Critical couplings of the tail 1/r⁷ − 1/r¹⁴ outside a hard core in two dimensions, from Birman–Schwinger traces

In the continuum in two dimensions, H = −∇² − g v(r) (ħ = 1, mass ½), with v(r) = 1/r⁷ − 1/r¹⁴ outside a hard core at r = 1, where the wavefunction vanishes. Bound states with |m| = 1 appear at couplings g₁ < g₂ < …. Bound the first two from the sums Tₙ = Σⱼ gⱼ⁻ⁿ, then repeat for |m| = 2 and for |m| = 3.

Bounds are rounded outwards (lower ones down, upper ones up). Percentages come from the printed numbers.

At zero energy the decaying radial function is f/r, with f″ − f′/r = −g v f and f(∞) = 1. It fits the core when the Jost function D(g) = f(1) vanishes. In f = Σ(−g)ⁿfₙ, with f₀ = 1, the step from v fₙ to fₙ₊₁ turns r^(−p) into r^(2−p)/((p − 2)p). With D = Σ(−g)ⁿdₙ:

v f₀ = 1/r⁷ − 1/r¹⁴
f₁ = 1/(35r⁵) − 1/(168r¹²)
d₁ = 1/35 − 1/168 = 19/840 ≈ 0.02261905
v f₁ = 1/(35r¹²) − 29/(840r¹⁹) + 1/(168r²⁶)
f₂ = 1/(4200r¹⁰) − 29/(271320r¹⁷) + 1/(104832r²⁴)
d₂ = 1/4200 − 29/271320 + 1/104832 = 17021/120931200 ≈ 0.0001407495
d₃ ≈ 4.028662×10⁻⁷, d₄ ≈ 6.602388×10⁻¹⁰, d₅ ≈ 7.000488×10⁻¹³, d₆ ≈ 5.192410×10⁻¹⁶

Decimals are shown rounded, and later steps use unrounded values. D is the determinant Π(1 − g/gⱼ) of a positive kernel, so T₁ = d₁, T₂ = d₁T₁ − 2d₂, and so on by Newton's identities:

T₂ = 361/705600 − 17021/60465600 = 22727/98760480 ≈ 0.0002301224
T₃ = 22727/4366252800 − 17021/5346432000 + 173441933/143506636416000 ≈ 3.230130×10⁻⁶
T₄ ≈ 7.306246×10⁻⁸ − 3.238960×10⁻⁸ + 9.112450×10⁻⁹ − 2.640955×10⁻⁹ ≈ 4.714436×10⁻⁸
T₅ ≈ 6.929962×10⁻¹⁰, T₆ ≈ 1.020147×10⁻¹¹

Positivity means Tₙ^(−1/n) < g₁ < Tₙ₋₁/Tₙ. By Bonferroni's inequalities, the first zero of D cut off at order n is a lower bound for odd n and an upper one for even n. A validated node count gives 67.904324 < g₁ < 67.904325, and brackets give each printed bound's relative error, from the middle of that interval.

n | Tₙ^(−1/n) | Tₙ₋₁/Tₙ | zero at order n
1 | 44.2 (35%) | none | 44.2 (35%)
2 | 65.9 (3.0%) | 98.3 (45%) | none
3 | 67.64 (0.39%) | 71.3 (5.0%) | 66.4 (2.2%)
4 | 67.864 (0.059%) | 68.52 (0.91%) | 68.03 (0.19%)
5 | 67.8975 (0.010%) | 68.03 (0.19%) | 67.8984 (0.0087%)
6 | 67.9030 (0.0020%) | 67.932 (0.041%) | 67.90455 (0.00033%)

Four traces also define a 2×2 Ritz problem, (T₁ − gT₂)(T₃ − gT₄) = (T₂ − gT₃)², or g² − 777.9607g + 48421.31 = 0. Its roots G₁ ≈ 68.2244 and G₂ ≈ 709.74 give g₁ ≤ 68.23, 1.9 times closer than T₃/T₄, and g₂ ≤ 710. Taking G₂⁻⁴ ≈ 3.94×10⁻¹² out of T₄ raises that trace's bound from 67.8644 to g₁ ≥ 67.8659, which removes 3.8% of its error. Taking G₁⁻² ≈ 0.00021484 out of T₂ gives g₂ ≥ 255, which is 18% below the node count's g₂ ≈ 311.16.

For |m| = 2, the divisor is (p − 2)(p + 2):
v f₀ = 1/r⁷ − 1/r¹⁴
f₁ = 1/(45r⁵) − 1/(192r¹²)
d₁ = 1/45 − 1/192 = 49/2880 ≈ 0.01701389
v f₁ = 1/(45r¹²) − 79/(2880r¹⁹) + 1/(192r²⁶)
f₂ = 1/(6300r¹⁰) − 79/(1028160r¹⁷) + 1/(129024r²⁴)
d₂ = 1/6300 − 79/1028160 + 1/129024 = 14747/164505600 ≈ 0.00008964436
d₃ ≈ 2.281236×10⁻⁷, d₄ ≈ 3.413655×10⁻¹⁰
T₂ = 2401/8294400 − 14747/82252800 = 21751/197406720 ≈ 0.0001101837
T₃ = 152257/81218764800 − 103229/67682304000 + 202759769/296271765504000 ≈ 1.033825×10⁻⁶
T₄ ≈ 1.758938×10⁻⁸ − 9.877347×10⁻⁹ + 3.881270×10⁻⁹ − 1.365462×10⁻⁹ ≈ 1.022784×10⁻⁸
Then g² − 1033.657g + 93708.59 = 0, so 99.44 ≤ g₁ ≤ 100.42 and, from T₂, 301 ≤ g₂ ≤ 934.

For |m| = 3, the divisor is (p − 2)(p + 4):
v f₀ = 1/r⁷ − 1/r¹⁴
f₁ = 1/(55r⁵) − 1/(216r¹²)
d₁ = 1/55 − 1/216 = 161/11880 ≈ 0.01355219
v f₁ = 1/(55r¹²) − 271/(11880r¹⁹) + 1/(216r²⁶)
f₂ = 1/(8800r¹⁰) − 271/(4645080r¹⁷) + 1/(155520r²⁴)
d₂ = 1/8800 − 271/4645080 + 1/155520 = 18767/304041600 ≈ 0.00006172511
d₃ ≈ 1.411273×10⁻⁷, d₄ ≈ 1.940526×10⁻¹⁰
T₂ = 25921/141134400 − 18767/152020800 = 332269/5518355040 ≈ 0.00006021160
T₃ ≈ 8.159990×10⁻⁷ − 8.365103×10⁻⁷ + 4.233819×10⁻⁷ ≈ 4.028706×10⁻⁷
T₄ ≈ 5.459778×10⁻⁹ − 3.716568×10⁻⁹ + 1.912584×10⁻⁹ − 7.762105×10⁻¹⁰ ≈ 2.879584×10⁻⁹
Then g² − 1332.820g + 165559.5 = 0, so 136.51 ≤ g₁ ≤ 138.7 and, from T₂, 349 ≤ g₂ ≤ 1195.

In these two cases node counts give g₁ ≈ 99.563 and 136.81, and g₂ ≈ 378.61 and 451.69, so g₂/g₁ goes from 4.58 to 3.80 and 3.30. Bargmann's 1/T₁ now falls short of g₁ by 41% and 46%, and T₂^(−1/2) by 4.3% and 5.8%. Since 138.7 < 255, the first |m| = 3 level binds before the second |m| = 1 level.